A sum of squares for the XY model on the complete bipartite graph of 2 + 4 sites

Each site has a spin ½ with Pauli matrices X, Y, Z, and a string is a product of these. Enclose the lowest eigenvalue E₀ of
  (a) H = 2X₁X₃ + 4X₁X₄ + 4X₁X₅ + 4X₁X₆ + 2X₂X₃ + 4X₂X₄ + 4X₂X₅ + 4X₂X₆ + 4Y₁Y₃ + Y₁Y₄ + Y₁Y₅ + Y₁Y₆ + 4Y₂Y₃ + Y₂Y₄ + Y₂Y₅ + Y₂Y₆
  (b) H = −X₁X₃ − X₁X₄ − X₁X₅ − 2X₁X₆ + 2X₂X₃ + 2X₂X₄ + 2X₂X₅ − X₂X₆ + Y₁Y₃ + Y₁Y₄ + Y₁Y₅ + Y₁Y₆ + Y₂Y₃ + Y₂Y₄ + Y₂Y₅ − 2Y₂Y₆

Bounds are rounded outwards (lower ones down, upper ones up). Unless stated otherwise, percentages come from the rounded numbers as printed.

(a) Giving each term its own lowest eigenvalue, E₀ ≥ −42. The aim is to write the energy as a constant plus squares A†A, whose means cannot be negative. H is unchanged by the site permutations (4 5 6), (1 2) and (4 5). Average the ground state over the group that these generate, and write ≃ between operators that then have equal means. Then H ≃ 4X₁X₃ + 24X₁X₄ + 8Y₁Y₃ + 6Y₁Y₄. In A†A, two strings with real coefficients leave a cross term only if they commute, and a relative factor i reverses that. Take
  A₁ = 2 + 8Y₁Y₃ − 2Y₁Y₅ − 5iY₁X₂Z₃ − 2iZ₁Y₃X₅
    A₁†A₁ = 101 + 32Y₁Y₃ − 8Y₁Y₅ − 32Y₃Y₅ + 80X₂X₃ + 32X₁X₅ + 20X₁X₂X₃X₅ ≃ 101 + 32Y₁Y₃ − 8Y₁Y₄ − 32Y₃Y₄ + 80X₁X₃ + 32X₁X₄ + 20X₁X₂X₃X₄
  A₂ = 7X₄ + 8X₂ + 2iZ₂Y₃ + 2iZ₂Y₆
    A₂†A₂ = 121 + 112X₂X₄ + 32Y₂Y₃ + 32Y₂Y₆ + 8Y₃Y₆ ≃ 121 + 112X₁X₄ + 32Y₁Y₃ + 32Y₁Y₄ + 8Y₃Y₄
Let W = A₁†A₁ + 4A₂†A₂, and compare it with the energy term by term:
operator | coefficient in W | in 20H
X₁X₃ | 80 | 80
X₁X₄ | 32 + 4·112 = 480 | 480
Y₁Y₃ | 32 + 4·32 = 160 | 160
Y₁Y₄ | −8 + 4·32 = 120 | 120
Y₃Y₄ | −32 + 4·8 = 0 | 0
X₁X₂X₃X₄ | 20 | 0
1 | 101 + 4·121 = 585 | 0
So 20H ≃ W − 585 − 20X₁X₂X₃X₄. As ⟨W⟩ ≥ 0 and no string's mean exceeds 1 in size, E₀ ≥ (−585 − 20)/20 = −121/4 = −30.25.

For an upper bound, take these blocks side by side (unnormalized, with Z = 1 on ↑):
  3|↑↑↑⟩ + 5|↑↑↓⟩ − 4|↑↓↑⟩ − 4|↑↓↓⟩ − 4|↓↑↑⟩ − 4|↓↑↓⟩ + 5|↓↓↑⟩ + 3|↓↓↓⟩ on sites 1, 2 and 3, with ⟨X₁⟩ = ⟨X₂⟩ = ⟨X₁X₃⟩ = ⟨X₂X₃⟩ = −32/33, ⟨Y₁⟩ = ⟨Y₂⟩ = 0, ⟨Y₁Y₃⟩ = ⟨Y₂Y₃⟩ = −8/33
  |↑⟩ + |↓⟩ on site 4, with ⟨X₄⟩ = 1, ⟨Y₄⟩ = 0
  |↑⟩ + |↓⟩ on site 5, with ⟨X₅⟩ = 1, ⟨Y₅⟩ = 0
  |↑⟩ + |↓⟩ on site 6, with ⟨X₆⟩ = 1, ⟨Y₆⟩ = 0
A term's mean is the product of its parts' means in the blocks. This gives ⟨H⟩ = 2·(−32/33) + 4·(−32/33) + 4·(−32/33) + 4·(−32/33) + 2·(−32/33) + 4·(−32/33) + 4·(−32/33) + 4·(−32/33) + 4·(−8/33) + 4·(−8/33) = −320/11 ≤ −29.0909.

Hence −30.25 ≤ E₀ ≤ −29.0909, a gap of 4.0% of the trial energy's depth below the spectrum's mean (at 0). Numerically (uncertified) E₀ ≈ −29.4433, so the lower bound has 70% of the slack. Of the unrounded lower bound's slack in the ground state, in shares rounded to add up, the squares in turn hold 21%, 76%, and the leftover terms 3%.

(b) Term by term, E₀ ≥ −21. H is unchanged by the site permutations (3 4 5) and (3 4). Average the ground state over the group that these generate, and write ≃ between operators that then have equal means. Then H ≃ −3X₁X₃ − 2X₁X₆ + 6X₂X₃ − X₂X₆ + 3Y₁Y₃ + Y₁Y₆ + 3Y₂Y₃ − 2Y₂Y₆. Take
  A₁ = 2X₁X₆ − 2X₂X₅ + 2X₂X₆ + 2Y₁Y₃ + Y₁Y₆ − iY₁X₂Z₅ + 3iZ₁Y₃X₆
    A₁†A₁ = 27 − 8X₁X₂X₅X₆ + 8X₁X₂ − 4Z₁Z₆ + 4Z₁X₂Z₅X₆ + 12Y₁Y₃ − 8X₅X₆ − 8Y₁X₂Y₃X₅ − 4Y₁X₂X₅Y₆ + 4Y₁Y₅ + 8Y₁X₂Y₃X₆ + 4Y₃Y₆ − 12X₁X₆ ≃ 27 − 8X₁X₂X₃X₆ + 8X₁X₂ − 4Z₁Z₆ + 4Z₁X₂Z₃X₆ + 16Y₁Y₃ − 8X₃X₆ − 8Y₁X₂Y₃X₄ − 4Y₁X₂X₃Y₆ + 8Y₁X₂Y₃X₆ + 4Y₃Y₆ − 12X₁X₆
  A₂ = 4 − 3X₁X₄ − X₁X₆ + X₂X₄ − X₂X₆ + 2Y₁Y₃ + Y₁Y₆ − iY₁X₂Z₃
    A₂†A₂ = 34 − 24X₁X₄ − 8X₁X₆ + 8X₂X₄ − 8X₂X₆ + 16Y₁Y₃ + 8Y₁Y₆ + 4X₄X₆ − 4X₁X₂ + 4X₁X₂X₄X₆ − 6Z₁X₂Z₃X₄ + 2Z₁Z₆ − 2Z₁X₂Z₃X₆ + 4Y₁X₂Y₃X₄ + 2Y₁X₂X₄Y₆ − 4Y₁X₂Y₃X₆ + 4Y₃Y₆ + 4X₂X₃ ≃ 34 − 24X₁X₃ − 8X₁X₆ + 12X₂X₃ − 8X₂X₆ + 16Y₁Y₃ + 8Y₁Y₆ + 4X₃X₆ − 4X₁X₂ + 4X₁X₂X₃X₆ − 6Z₁X₂Z₃X₄ + 2Z₁Z₆ − 2Z₁X₂Z₃X₆ + 4Y₁X₂Y₃X₄ + 2Y₁X₂X₃Y₆ − 4Y₁X₂Y₃X₆ + 4Y₃Y₆
  A₃ = 6 + 6X₂X₃ + 3Y₂Y₄ − 2Y₂Y₆ − iZ₁Y₃X₅ − iZ₂Y₃X₅ − iZ₁X₃Y₅ + iZ₂X₃Y₅
    A₃†A₃ = 89 + 72X₂X₃ + 36Y₂Y₄ − 24Y₂Y₆ + 12Z₁X₂Z₃X₅ + 12Y₂Y₅ − 12Y₄Y₆ + 6X₂Y₃Y₄X₅ − 6X₂X₃Y₄Y₅ − 4X₂Y₃X₅Y₆ + 4X₂X₃Y₅Y₆ ≃ 89 + 72X₂X₃ + 48Y₂Y₃ − 24Y₂Y₆ + 12Z₁X₂Z₃X₄ − 12Y₃Y₆
Let W = A₁†A₁ + 2A₂†A₂ + A₃†A₃:
operator | in W | in 16H
X₁X₃ | 2·(−24) = −48 | −48
X₁X₆ | −12 + 2·(−8) = −28 | −32
X₂X₃ | 2·12 + 72 = 96 | 96
X₂X₆ | 2·(−8) = −16 | −16
Y₁Y₃ | 16 + 2·16 = 48 | 48
Y₁Y₆ | 2·8 = 16 | 16
Y₂Y₃ | 48 | 48
Y₂Y₆ | −24 | −32
X₁X₂X₃X₆ | −8 + 2·4 = 0 | 0
X₁X₂ | 8 + 2·(−4) = 0 | 0
Z₁Z₆ | −4 + 2·2 = 0 | 0
Z₁X₂Z₃X₆ | 4 + 2·(−2) = 0 | 0
X₃X₆ | −8 + 2·4 = 0 | 0
Y₁X₂Y₃X₄ | −8 + 2·4 = 0 | 0
Y₁X₂X₃Y₆ | −4 + 2·2 = 0 | 0
Y₁X₂Y₃X₆ | 8 + 2·(−4) = 0 | 0
Y₃Y₆ | 4 + 2·4 − 12 = 0 | 0
Z₁X₂Z₃X₄ | 2·(−6) + 12 = 0 | 0
1 | 27 + 2·34 + 89 = 184 | 0
So 16H ≃ W − 184 − 4X₁X₆ − 8Y₂Y₆. Thus E₀ ≥ (−184 − 4 − 8)/16 = −49/4 = −12.25.

For an upper bound, take these blocks side by side:
  4|↑↑↑⟩ + 3|↑↑↓⟩ + 4|↑↓↑⟩ + 2|↑↓↓⟩ + 2|↓↑↑⟩ + 4|↓↑↓⟩ + 3|↓↓↑⟩ + 4|↓↓↓⟩ on sites 1, 4 and 6, with ⟨X₁⟩ = ⟨X₆⟩ = ⟨X₁X₄⟩ = 8/9, ⟨Y₁⟩ = ⟨Y₄⟩ = ⟨Y₆⟩ = 0, ⟨X₄⟩ = ⟨X₁X₆⟩ = 44/45, ⟨Y₁Y₄⟩ = −8/45, ⟨Y₁Y₆⟩ = −4/9
  3|↑↑↑⟩ + 4|↑↑↓⟩ + 4|↑↓↑⟩ + 5|↑↓↓⟩ − 5|↓↑↑⟩ − 4|↓↑↓⟩ − 4|↓↓↑⟩ − 3|↓↓↓⟩ on sites 2, 3 and 5, with ⟨X₂⟩ = −31/33, ⟨Y₂⟩ = ⟨Y₃⟩ = ⟨Y₅⟩ = 0, ⟨X₃⟩ = ⟨X₅⟩ = 32/33, ⟨X₂X₃⟩ = ⟨X₂X₅⟩ = −32/33, ⟨Y₂Y₃⟩ = ⟨Y₂Y₅⟩ = −8/33
This gives ⟨H⟩ = −(8/9)·(32/33) − 8/9 − (8/9)·(32/33) − 2·(44/45) + 2·(−32/33) + 2·(−31/33)·(44/45) + 2·(−32/33) − (−31/33)·(8/9) − 8/45 − 4/9 − 8/33 − 8/33 ≤ −10.5562.

Hence −12.25 ≤ E₀ ≤ −10.5562, a gap of 16% of the trial energy's depth below the spectrum's mean (at 0). Numerically E₀ ≈ −11.1317, so the lower bound has 66% of the slack. The squares hold 21%, 19%, 27%, and the leftover terms 33%.